Covering a molecule with small reduced density matrices: two C–H σ bonds and one C–O σ bond of methyl nitrite with its C–H7 bond stretched to 1.25 Å

Methyl nitrite (CH₃NO₂, SMILES CON=O, with its heavy atoms numbered from the left), with its C–H7 bond stretched from 1.09 to 1.25 Å. Bond lengths in Å: C–O2 1.42; C–H6 1.08. We keep 6 electrons in 6 atom-centred combinations of RHF/6-31G* orbitals, and freeze the other 26. They are 1 = sp(C→O2), 2 = sp(O2→C), 3 = sp(C→H6), 4 = s(H6), 5 = sp(C→H7), 6 = s(H7).

H = Σ h_pq E_pq + ½ Σ (pq|rs)(E_pq E_rs − δ_qr E_ps), where E_pq = a_p†a_q + b_p†b_q, and a and b annihilate up and down electrons. Our bounds are for this finite model, defined by these rounded integrals, with h_pq = h_qp, (pq|rs) = (qp|rs) = (rs|pq) and all others zero. Repulsion integrals under 6 were replaced by their mean field. All energies are in millihartree.
h11 = −2861, h22 = −2922, h33 = −2895, h44 = −2135, h55 = −2838, h66 = −2065, h12 = −520, h13 = −99, h14 = −63, h15 = −104, h16 = −39, h23 = −54, h24 = −37, h25 = −42, h26 = −20, h34 = −403, h35 = −87, h36 = −52, h45 = −62, h46 = −38, h56 = −286
(11|11) = 730, (11|22) = 532, (11|33) = 627, (11|44) = 370, (11|55) = 614, (11|66) = 343, (22|22) = 1069, (22|33) = 393, (22|44) = 274, (22|55) = 390, (22|66) = 260, (33|33) = 812, (33|44) = 502, (33|55) = 634, (33|66) = 345, (44|44) = 819, (44|55) = 372, (44|66) = 247, (55|55) = 767, (55|66) = 453, (66|66) = 776
(12|12) = 18, (13|13) = 62, (14|14) = 6, (15|15) = 59, (34|34) = 15, (35|35) = 63, (45|45) = 7, (56|56) = 13
(11|12) = 29, (11|13) = 29, (11|14) = 15, (11|15) = 27, (11|16) = 11, (11|34) = −18, (11|35) = −17, (11|36) = 13, (11|45) = 17, (11|56) = −19, (22|12) = 17, (22|13) = 34, (22|14) = 11, (22|15) = 30, (22|16) = 11, (22|23) = −24, (22|25) = −21, (22|34) = −7, (22|35) = −21, (22|36) = 7, (22|45) = 9, (22|56) = −10, (33|13) = 27, (33|15) = −22, (33|16) = 12, (33|23) = 9, (33|25) = 8, (33|34) = 8, (33|35) = 23, (33|36) = 15, (33|56) = −22, (44|13) = 18, (44|14) = −20, (44|15) = −19, (44|34) = 28, (44|35) = 17, (44|36) = 11, (44|45) = −23, (44|46) = −8, (44|56) = −7, (55|13) = −18, (55|14) = 14, (55|15) = 24, (55|23) = 8, (55|25) = 7, (55|34) = −19, (55|35) = 30, (55|45) = 20, (66|13) = −17, (66|15) = 16, (66|16) = −15, (66|34) = −6, (66|35) = 22, (66|36) = −14, (66|45) = 13, (66|56) = 17
(12|13) = 6, (12|15) = 8, (12|35) = −6, (13|35) = −8, (14|15) = 6, (15|45) = 6, (35|36) = −6, (35|56) = 6

We want to raise a lower bound on the energy E of the lowest singlet by treating small clusters of orbitals exactly. Which clusters should they be, and how much does it matter that they agree where they overlap? The variational 2-RDM (two-electron reduced density matrix) lower bound, or bootstrap, is a semidefinite program. Its unknowns are the one- and two-body moments (expectation values), and it minimizes ⟨H⟩ under conditions that the true state meets. The moments that it finds, the minimizer, need not be those of any state. They can be taken real, and averaged over spin rotations. We start with the sum rules ⟨N⟩ = 6, ⟨E_pq N⟩ = 6⟨E_pq⟩ and ⟨S²⟩ = 0, and with ⟨O†O⟩ ≥ 0 for every O that removes two electrons (the P condition), adds two (Q) or moves one (G). At each step we try several further conditions, and keep the cheapest that gains at least half as much as the best.

For orbital 1, say, α1 = a1†a1, β1 = b1†b1, α1′ = 1 − α1, n1 = E11, q1 = n1 − 1, S1 is its spin, and s1 projects on single occupation. A configuration lists the number of electrons in each orbital. The upper bound comes from a trial state, here the lowest singlet eigenvector, at −11581.955. Its main configurations, with their weights rounded down, are 111111 18.4%, 021111 13.9%, 112011 8.4%, 022011 7.0%, 111120 6.9%, 021120 5.8%. Numbers are computed in floating point unless they are called proved. Proved bounds are rounded outwards. Unproved energies and gains can be off by 1 in their last digit, as we round them so that they add up. Working uses the printed numbers, an expectation value given without working uses the unrounded moments, and a 0 may be a small number rounded.

Step 1. P, Q and G give −11585.631, which leaves a gap of 3.676. We show a few of the moments, rounded, in units of 10⁻⁴. We mostly pick ones that differ a lot from the trial state's, or that a test below depends on.
moment | meaning | trial state | minimizer
S1·S5 | spin correlation of sp(C→O2) and sp(C→H7) | 86 | 141
S1·S6 | spin correlation of sp(C→O2) and s(H7) | −91 | −141
S2·S5 | spin correlation of sp(O2→C) and sp(C→H7) | −92 | −144
S2·S6 | spin correlation of sp(O2→C) and s(H7) | 79 | 131
S5·S6 | spin correlation of sp(C→H7) and s(H7) | −4564 | −4599
E31² | a pair from sp(C→O2) to sp(C→H6) | −81 | −150
E51² | a pair from sp(C→O2) to sp(C→H7) | −63 | −114
Against the trial state, the minimizer changes the terms of H that move no electrons by −5.78. Among the others, it saves most on moving a pair from sp(C→O2) to sp(C→H6) (−0.42), then a pair from sp(C→O2) to sp(C→H7) (−0.30), then a pair from sp(C→H6) to sp(C→H7) (−0.16).

Erdahl's T1 condition is ⟨O†O + OO†⟩ ≥ 0 for any sum O of products of three annihilators. The three-body terms cancel. T2 is like T1, but for products of a creator followed by two annihilators. The negative eigenvalues of the whole T1 matrix, over spin orbitals, add up to −679 in those units, with most weight on products of the orbitals 156 (6%), 256 (6%), 356 (6%) and 134 (6%). Those of T2 add up to −2898, led by 5†56 (3%), 6†56 (2%), 6†12 (2%) and 5†12 (2%).

To find the numbered tests, we scan thousands of simple inequalities at the minimizer, and pick a few that it breaks, favouring short ones with a large estimated gain.

(1) This tests the amplitude for moving an electron from sp(O2→C) to sp(C→H7) with the T1 operators u = b1a5a6, v = a1a2b6 and w = a1b5a6, writing (u,v) for ⟨u†v + vu†⟩.
(u,u) = ⟨β1α5α6 + β1′α5′α6′⟩ = ⟨¼ + ¼ q1q5 + ¼ q1q6 + ¼ q5q6 − ⅓ S1·S5 − ⅓ S1·S6 + ⅓ S5·S6⟩ = 2500 + ¼(−434) + ¼(419) + ¼(−3847) − ⅓(141) − ⅓(−141) + ⅓(−4599) = 1.5
(v,v) = ⟨α1α2β6 + α1′α2′β6′⟩ = ⟨¼ + ¼ q1q2 + ¼ q1q6 + ¼ q2q6 + ⅓ S1·S2 − ⅓ S1·S6 − ⅓ S2·S6⟩ = 2500 + ¼(−4761) + ¼(419) + ¼(−422) + ⅓(−3911) − ⅓(−141) − ⅓(131) ≈ 8.7
(w,w) = ⟨α1β5α6 + α1′β5′α6′⟩ = ⟨¼ + ¼ q1q5 + ¼ q1q6 + ¼ q5q6 − ⅓ S1·S5 + ⅓ S1·S6 − ⅓ S5·S6⟩ = 2500 + ¼(−434) + ¼(419) + ¼(−3847) − ⅓(141) + ⅓(−141) − ⅓(−4599) = 2973.5
(u,v) = 0
(u,w) = ⟨−a1†b5†b1a5⟩ = ⟨⅔ S1·S5⟩ = ⅔(141) = 94
(v,w) = ⟨−a6†b5†b6a2⟩ = ⟨−⅙ E52 − ⅙ E52q6 − ⅓ E62E56⟩ = −⅙(199) − ⅙(102) − ⅓(−532) ≈ 127
For O = 20u + 12v − w, (O,O) = 400(1.5) + 144(8.7) + 2973.5 + 480(0) − 40(94) − 24(127) ≈ −1982, which is impossible. The trial state gives 1801.

We can ask that a few orbitals have a positive reduced density matrix, with only the electron numbers and spins that the other orbitals can complete. Its higher moments are new unknowns, shared with any other condition on those orbitals.
A condition's cost is its number of Lagrange multipliers: one for an equation or inequality, and r(r + 1)/2 for each spin block with r rows, which makes 2034 for P, Q and G. Its least eigenvalue is that of its matrix at the current minimizer, in the moments' units, with a row for each distinct product of operators. Its gain is the rise in the bound when we add it and solve again. A density matrix has a row for each allowed state. Higher moments are chosen to make the least eigenvalue as large as possible, even where kept conditions share them.
We rank the small sets of orbitals by an estimate of their gain, and try the leading ones and a few others. Once we have kept two sets of four orbitals, we rank only sets of three, and try a set of four only if a test points to it or it was a runner-up in the last step.
condition | cost | least eigenvalue | gain
density matrix of {1,2,5} | 105 | −0.81 | 0.466
density matrix of {1,2,6} | 105 | −0.95 | 0.434
density matrix of {1,3,6} | 105 | 50 | 0.000
density matrix of {1,5,6} | 105 | −0.96 | 0.367
density matrix of {1,2,3,4} | 860 | −0.51 | 1.055
density matrix of {1,2,5,6} | 860 | −0.69 | 1.159
We keep the density matrix of {1,2,5,6}, and the gap falls to 2.517.

T2′ extends T2 by letting each of its two squares add its own single annihilators, on any of the same orbitals, to O. Braces limit O to some orbitals. Doublet or quartet limits O to that spin. An independent density matrix keeps its higher moments to itself, which matters only if it has two or more orbitals in common with another. Three-positivity is ⟨O†O⟩ ≥ 0 for every O with terms of degree one and three, with the three-body moments as new unknowns.
How much of that density matrix was needed? Each of these follows from it, and is tried in its place.
condition | cost | least eigenvalue | gain | part of its gain
T1 on {1,2,5,6} | 220 | −16 | 0.916 | 79%
quartet T2 on {1,2,5,6} | 300 | −16 | 0.932 | 80%
density matrices of {1,2,5}, {1,2,6}, {1,5,6} and {2,5,6} | 420 | −0.99 | 0.685 | 59%
independent density matrices of {1,2,5}, {1,2,6}, {1,5,6} and {2,5,6} | 420 | – | 0.653 | 56%
T2′ on {1,2,5,6} | 2928 | −36 | 1.012 | 87%
T1 on {1,2,5,6} plus T2′ on {1,2,5,6} | 3148 | – | 1.013 | 87%
three-positivity on {1,2,5,6} | 5732 | −25 | 1.115 | 96%

Step 2.
moment | meaning | trial state | minimizer
S1·S3 | spin correlation of sp(C→O2) and sp(C→H6) | 77 | 108
S3·S4 | spin correlation of sp(C→H6) and s(H6) | −4326 | −4364
S3·S5 | spin correlation of sp(C→H6) and sp(C→H7) | 115 | 149
S4·S6 | spin correlation of s(H6) and s(H7) | 115 | 149
E32 | an electron from sp(O2→C) to sp(C→H6) | 63 | 85

(2) This tests the amplitude for moving two electrons from sp(C→H6) and s(H6) to sp(C→H7) and s(H7) with the T1 operators u = a3a4b6, v = a5a6b6 and w = a3b4a6.
(u,u) = ⟨α3α4β6 + α3′α4′β6′⟩ = ⟨¼ + ¼ q3q4 + ¼ q3q6 + ¼ q4q6 + ⅓ S3·S4 − ⅓ S3·S6 − ⅓ S4·S6⟩ = 2
(v,v) = ⟨α5α6β6 + α5′α6′β6′⟩ = ⟨½ − ½ s6 + ½ q5q6⟩ = 4
(w,w) = ⟨α3β4α6 + α3′β4′α6′⟩ = ⟨¼ + ¼ q3q4 + ¼ q3q6 + ¼ q4q6 − ⅓ S3·S4 + ⅓ S3·S6 − ⅓ S4·S6⟩ = 2811
(u,v) = ⟨a5†a6†a4a3⟩ = ⟨⅙ E53E64 − ⅙ E63E54⟩ = 0
(u,w) = ⟨−a4†b6†b4a6⟩ = ⟨⅔ S4·S6⟩ = 99
(v,w) = ⟨−a5†b6†b4a3⟩ = ⟨−⅓ E53E64 − ⅙ E63E54⟩ = −69
For O = 20u − 8v − w, (O,O) = 400(2) + 64(4) + 2811 − 320(0) − 40(99) + 16(−69) = −1197, which is impossible. The trial state gives 2343.

(3) This tests the amplitude for moving two electrons from sp(C→H6) and s(H6) to sp(C→H7) and s(H7) with the T2 operators u = E53a4, v = E54a3 and w = E46a4.
(u,u) = ⟨½ + ½ q3q4 − ½ q3q5 − ½ q4q5 − 2 S3·S5⟩ = 2615
(v,v) = ⟨½ + ½ q3q4 − ½ q3q5 − ½ q4q5 − 2 S4·S5⟩ = 3212
(w,w) = ⟨½ + ½ q4 + ½ s4 − 2 S4·S6⟩ = 6993
(u,v) = ⟨−¼ − ¼ q3q4 + ¼ q3q5 + ¼ q4q5 − S3·S4 + S3·S5 + S4·S5⟩ = 2907
(u,w) = ⟨E53E64⟩ = 138
(v,w) = ⟨−½ E53E64⟩ = −69
For O = 20u − 18v − w, (O,O) = 400(2615) + 324(3212) + 6993 − 720(2907) − 40(138) + 36(−69) = −7363, which is impossible. The trial state gives 17453.

condition | cost | least eigenvalue | gain if independent | gain
density matrix of {1,3,4} | 105 | −0.61 | – | 0.318
density matrix of {1,3,5} | 105 | 51 | 0.000 | 0.000
density matrix of {3,4,5} | 105 | −0.92 | – | 0.491
density matrix of {3,4,6} | 105 | −0.73 | – | 0.394
density matrix of {1,2,3,4} | 860 | −0.44 | 0.890 | 0.897
density matrix of {2,3,4,6} | 860 | −0.36 | 1.479 | 1.496
density matrix of {3,4,5,6} | 860 | −0.56 | 0.988 | 0.999
We keep the density matrix of {2,3,4,6}, and the gap falls to 1.021.

Step 3.
moment | meaning | trial state | minimizer
S1·S4 | spin correlation of sp(C→O2) and s(H6) | −80 | −87
S1·S6 | spin correlation of sp(C→O2) and s(H7) | −91 | −100
S2·S5 | spin correlation of sp(O2→C) and sp(C→H7) | −92 | −100
E31 | an electron from sp(C→O2) to sp(C→H6) | 56 | 59
E53 | an electron from sp(C→H6) to sp(C→H7) | −1 | 3

The negative eigenvalues of T1 add up to −330, led by 124 (7%), 134 (6%), 456 (6%) and 123 (6%). Those of T2 add up to −1287, led by 4†56 (3%), 4†12 (2%), 4†34 (2%) and 3†34 (2%).

condition | cost | least eigenvalue | gain if independent | gain
density matrix of {1,2,3} | 105 | 0 | 0.000 | 0.008
density matrix of {1,2,4} | 105 | −0.02 | 0.001 | 0.006
density matrix of {3,4,5} | 105 | −0.34 | 0.026 | 0.033
density matrix of {4,5,6} | 105 | −0.08 | 0.002 | 0.016
density matrix of {3,4,5,6} | 860 | −0.80 | 0.256 | 0.321
The last addition has cut the gain of the density matrix of {3,4,5} from 0.491 to 0.033. We keep the density matrix of {3,4,5,6}, and the gap falls to 0.700.

In one more step we solve with 4 conditions, but the one that we would keep narrows the gap by only 1%. We stop without it.

These three additions cost 2580. Leaving out each addition in turn would lose 1.201, 0.818 and 0.321. For comparison, P, Q and G would leave 2.052 with the density matrices of all triples at a cost of 2100, or 0.491 with all of T1 at a cost of 2695, or 0.027 with all of T2′ at a cost of 30201.

For the conditions that we kept, the Lagrange multipliers write H as a constant plus terms with nonnegative expectation values (a sum-of-squares certificate, too long to print). Rounding them and the trial state, checking in exact arithmetic and rounding the result outwards proves −11582.656 ≤ E ≤ −11581.954.
Evaluating the certificate in the trial state shows where the remaining gap is, rounded so as to add up: 0.044 in P, 0.111 in Q, 0.356 in G, 0.089 in the density matrix of {1,2,5,6}, 0.046 in the density matrix of {2,3,4,6} and 0.054 in the density matrix of {3,4,5,6}.